Casimir bounds for V₁₁ as a polyhedron of 6 triangles, 2 quadrilaterals and 2 hexagons

All 11 sites are V⁴⁺ (s = 1/2). H = Σ J Sᵢ·Sⱼ over 19 bonds (model values, cm⁻¹):
J = 200 on the path 1–2–…–11, 1–6, 1–7, 2–7, 3–7, 4–11, 5–8, 7–9, 7–10, 7–11
Bound E₀, the lowest of its 2048 energies, by splitting H into solvable pieces.

Bounds are rounded outwards (lower ones down, upper ones up). Gaps, the slack and its shares come from the printed numbers.

If H is a sum of pieces, E₀ is at least the sum of their lowest eigenvalues. S(A) sums the spins on the sites A, so S(A)² = Σ s(s+1) + 2Σ Sᵢ·Sⱼ. Two such spins of sizes a and b, coupled to c (written a ⊗ b → c), have S(A)·S(B) = [c(c+1) − a(a+1) − b(b+1)]/2. Images are under the 4 symmetries generated by (1 2)(3 6)(4 5)(8 11)(9 10) and (1 9)(2 10)(3 11)(6 8).

Minimizing each bond, E₀ ≥ −19×200×(1/2)×(1/2 + 1) = −2850. That would need S₇·S(1,2,3,6,8,9,10,11) = −8×0.75 = −6, below its minimum −2.5.

A star is a site with some of its neighbours. A linear program shares the couplings among stars:
  100 S₇·S(1,2,3,6,8,9,10,11) ≥ −100×(1/2)×(4 + 1) = −250
  100 S₁·S(2,6,7) ≥ −100×(1/2)×(3/2 + 1) = −125; likewise S₂·S(1,3,7), S₉·S(7,8,10) and S₁₀·S(7,9,11)
  100 S₃·S(2,4,7) ≥ −100×(1/2)×(3/2 + 1) = −125; likewise S₆·S(1,5,7), S₈·S(5,7,9) and S₁₁·S(4,7,10)
  100 S₄·S(3,5,11) ≥ −100×(1/2)×(3/2 + 1) = −125; likewise S₅·S(4,6,8)
Pairs in several pieces get their full J: 2×100 = 200 on 1–2, 1–6, 1–7, 3–4, 3–7, 4–5 (and pairs equivalent by symmetry). So E₀ ≥ −250 − 4×125 − 4×125 − 2×125 = −1500. No weights do better: ⟨Sᵢ·Sⱼ⟩ = −0.625 on 1–2, 9–10; −0.375 on 1–6, 2–3, 3–7, 6–7, 7–8, 7–11, 8–9, 10–11; −0.25 on 1–7, 2–7, 4–5, 7–9, 7–10; −0.5 on 3–4, 4–11, 5–6, 5–8 obeys all such inequalities at this energy. But it makes S(1,2,7)² = 2.25 + 2×(−0.625 − 2×0.25) = 0, below its minimum 0.75.

Adding triangles:
  (200/3) S₇·S(3,6,8,11) ≥ −(200/3)×(1/2)×(2 + 1) = −100
  100 S₄·S(3,5,11) ≥ −100×(1/2)×(3/2 + 1) = −125; likewise S₅·S(4,6,8)
  (200/3) S₁·S(2,6) ≥ −(200/3)×(1/2)×(1 + 1) = −200/3; likewise S₂·S(1,3), S₉·S(8,10) and S₁₀·S(9,11)
  (100/3) S(1,2,7)² ≥ (100/3)×(1/2)×(3/2) = 25; likewise S(7,9,10)²
  (200/3) S(1,6,7)² ≥ (200/3)×(1/2)×(3/2) = 50; likewise S(2,3,7)², S(7,8,9)² and S(7,10,11)²
  100 S₄·S(3,11) ≥ −100×(1/2)×(1 + 1) = −100; likewise S₅·S(6,8)
Pairs in several pieces get their full J: 3×200/3 = 200 on 1–2; 400/3 + 200/3 = 200 on 1–6, 1–7, 3–7; 2×100 = 200 on 3–4, 4–5 (and pairs equivalent by symmetry). Subtract the squares' s(s+1) terms, 1000×(3/4) = 750. So E₀ ≥ −100 − 2×125 − 4×200/3 + 2×25 + 4×50 − 2×100 − 750 = −3950/3. Bicliques such as S(1,3)·S(2,7) gain nothing.

S(A)², S(B)² and S(A)·S(B) commute, so mixed pieces are solvable too, bonded or not:
  −46 S₄·S(5,6,7,8) + 15.5 S(5,6,7,8)² is least at 1/2 ⊗ 0 → 1/2: −46×0 + 15.5×0 = 0 [2 images]
  46.5 S₁·S(2,6,7) + 7.75 S(2,6,7)² is least at 1/2 ⊗ 3/2 → 1: 46.5×(−1.25) + 7.75×3.75 = −29.0625 [4 images]
  23 S₃·S(2,4,7) + 3.75 S(2,4,7)² is least at 1/2 ⊗ 3/2 → 1: 23×(−1.25) + 3.75×3.75 = −14.6875 [4 images]
  146 S₄·S(3,5,11) + 23 S(3,5,11)² is least at 1/2 ⊗ 3/2 → 1: 146×(−1.25) + 23×3.75 = −96.25 [2 images]
  65.25 S(1,6,7)² ≥ 65.25×(1/2)×(3/2) = 48.9375; likewise S(2,3,7)², S(7,8,9)² and S(7,10,11)²
  107 S₁·S₂ ≥ −107×(1/2)×(1/2 + 1) = −80.25; likewise S₉·S₁₀
  −15.5 S₁·S₃ ≥ −15.5×(1/2)×(1/2) = −3.875; likewise S₂·S₆, S₈·S₁₀ and S₉·S₁₁
  −7.5 S₁·S₅ ≥ −7.5×(1/2)×(1/2) = −1.875; likewise S₂·S₄, S₄·S₁₀ and S₅·S₉
  −77 S₃·S₁₁ ≥ −77×(1/2)×(1/2) = −19.25; likewise S₆·S₈
Pairs in several pieces get their full J: 107 + 2×46.5 = 200 on 1–2; 15.5 − 15.5 = 0 on 1–3; 7.5 − 7.5 = 0 on 1–5; 130.5 + 46.5 + 23 = 200 on 1–6; 130.5 + 46.5 + 15.5 + 7.5 = 200 on 1–7; 146 + 31 + 23 = 200 on 3–4; 46 − 46 = 0 on 3–5; 130.5 + 31 + 23 + 15.5 = 200 on 3–7; 46 + 31 − 77 = 0 on 3–11; 2×146 − 2×46 = 200 on 4–5; 31 + 2×7.5 − 46 = 0 on 4–7 (and pairs equivalent by symmetry). Subtract the squares' s(s+1) terms, 1183×0.75 = 887.25. So E₀ ≥ −4×29.0625 − 4×14.6875 − 2×96.25 + 4×48.9375 − 2×80.25 − 4×3.875 − 4×1.875 − 2×19.25 − 887.25 = −1281.

Any state's mean energy bounds E₀ from above. A collinear state with 2, 4, 6, 8, 10 down frustrates 1–7, 3–7, 7–9, 7–11 and gives −15×50 + 4×50 = −550. In a coupled state Sᵢ acts as gᵢS(A) (projection theorem), with g = 1 at first. Joining A to B adds the energy K times the product S(A)·S(B), where K = Σ J gᵢgⱼ over the bonds between them:
  Align S(2,6) to 1: g = 1/2.
  Align S(3,11) to 1: g = 1/2.
  Align S(8,10) to 1: g = 1/2.
  S₁ with S(2,6), 1/2 ⊗ 1 → 1/2: product (0.75 − 0.75 − 2)/2 = −1, K = 2×200×(1/2) = 200, energy −200; g scales by (0.75 − 1)/0.75 = −1/3 and 4/3.
  S(8,10) with S₉, 1 ⊗ 1/2 → 1/2: product (0.75 − 2 − 0.75)/2 = −1, K = 2×200×(1/2) = 200, energy −200; g scales by (2 − 1)/0.75 = 4/3 and −1/3.
  S(1,2,6) with S(8,9,10), 1/2 ⊗ 1/2 → 1: product (2 − 0.75 − 0.75)/2 = 0.25, K = 0, energy 0; g scales by 1/2 and 1/2.
  S(1,2,6,8,9,10) with S₅, 1 ⊗ 1/2 → 1/2: product (0.75 − 2 − 0.75)/2 = −1, K = 2×200×(1/3) = 400/3, energy −400/3; g scales by (2 − 1)/0.75 = 4/3 and −1/3.
  S(3,11) with S₄, 1 ⊗ 1/2 → 1/2: product (0.75 − 2 − 0.75)/2 = −1, K = 2×200×(1/2) = 200, energy −200; g scales by (2 − 1)/0.75 = 4/3 and −1/3.
  S(1,2,5,6,8,9,10) with S(3,4,11), 1/2 ⊗ 1/2 → 1: product (2 − 0.75 − 0.75)/2 = 0.25, K = 2×200×(4/9)×(2/3) + 200×(−1/3)×(−1/3) = 3800/27, energy 950/27; g scales by 1/2 and 1/2.
  S(1…6,8,9,10,11) with S₇, 1 ⊗ 1/2 → 1/2: product (0.75 − 2 − 0.75)/2 = −1, K = 2×200×(−1/9) + 4×200×(2/9) + 2×200×(1/3) = 800/3, energy −800/3.
So E₀ ≤ −3×200 − 400/3 + 950/27 − 800/3 = −26050/27, with S = 1/2.

method | certified E₀ | relative gap to −1067.7
19 bonds | ≥ −2850.0 | 167%
+ 287 stars | ≥ −1500.0 | 40%
+ 6 triangles | ≥ −1316.7 | 23%
+ 6 bicliques | ≥ −1316.7 | 23%
28 pieces as above | ≥ −1281.0 | 20%
best mixed pieces found on pairs, ≤ 6 connected sites, stars or bicliques (0.1 s) | ≥ −1216.6 | 14%
SDP, ⟨O†O⟩ ≥ 0 for O linear in the spins (18 moments, <0.1 s) | ≥ −1855.4 | 74%
SDP, O quadratic (288 moments, 0.2 s) | ≥ −1096.2 | 2.7%
collinear | ≤ −550.0 | 48%
coupled | ≤ −964.8 | 9.6%
diagonalization (blocks ≤ 165, <0.1 s) | −1067.8 to −1067.7 | 0

Uncertified ⟨Sᵢ·Sⱼ⟩, averaged over images, in the ground state (coupled state in brackets): −0.563 (−0.500) on 1–2, −0.270 (−0.213) on 1–6, −0.056 (−0.056) on 1–7, −0.430 (−0.417) on 3–4, −0.241 (−0.278) on 3–7, −0.221 (0.028) on 4–5. The last split's slack, −1067.7 + 1281 = 213.3, divides among its pieces by how far their means in that state (from unrounded correlations) exceed their minima:
piece | mean | minimum | share with images
65.25 S(1,6,7)² | 72.8 | 48.9375 | 45%
107 S₁·S₂ | −60.3 | −80.25 | 19%
−46 S₄·S(5,6,7,8) + 15.5 S(5,6,7,8)² | 11.8 | 0 | 11%
146 S₄·S(3,5,11) + 23 S(3,5,11)² | −88.0 | −96.25 | 8%
46.5 S₁·S(2,6,7) + 7.75 S(2,6,7)² | −25.7 | −29.0625 | 6%
23 S₃·S(2,4,7) + 3.75 S(2,4,7)² | −11.9 | −14.6875 | 5%
−77 S₃·S₁₁ | −16.3 | −19.25 | 3%
−15.5 S₁·S₃ | −2.8 | −3.875 | 2%
−7.5 S₁·S₅ | −1.0 | −1.875 | 2%
Rounding makes the shares total 101%.

Diagonalization finds S = 1/2 for the ground state. It puts other total spins, led by 3/2, above −932.3, so at least 135.4 cm⁻¹ higher.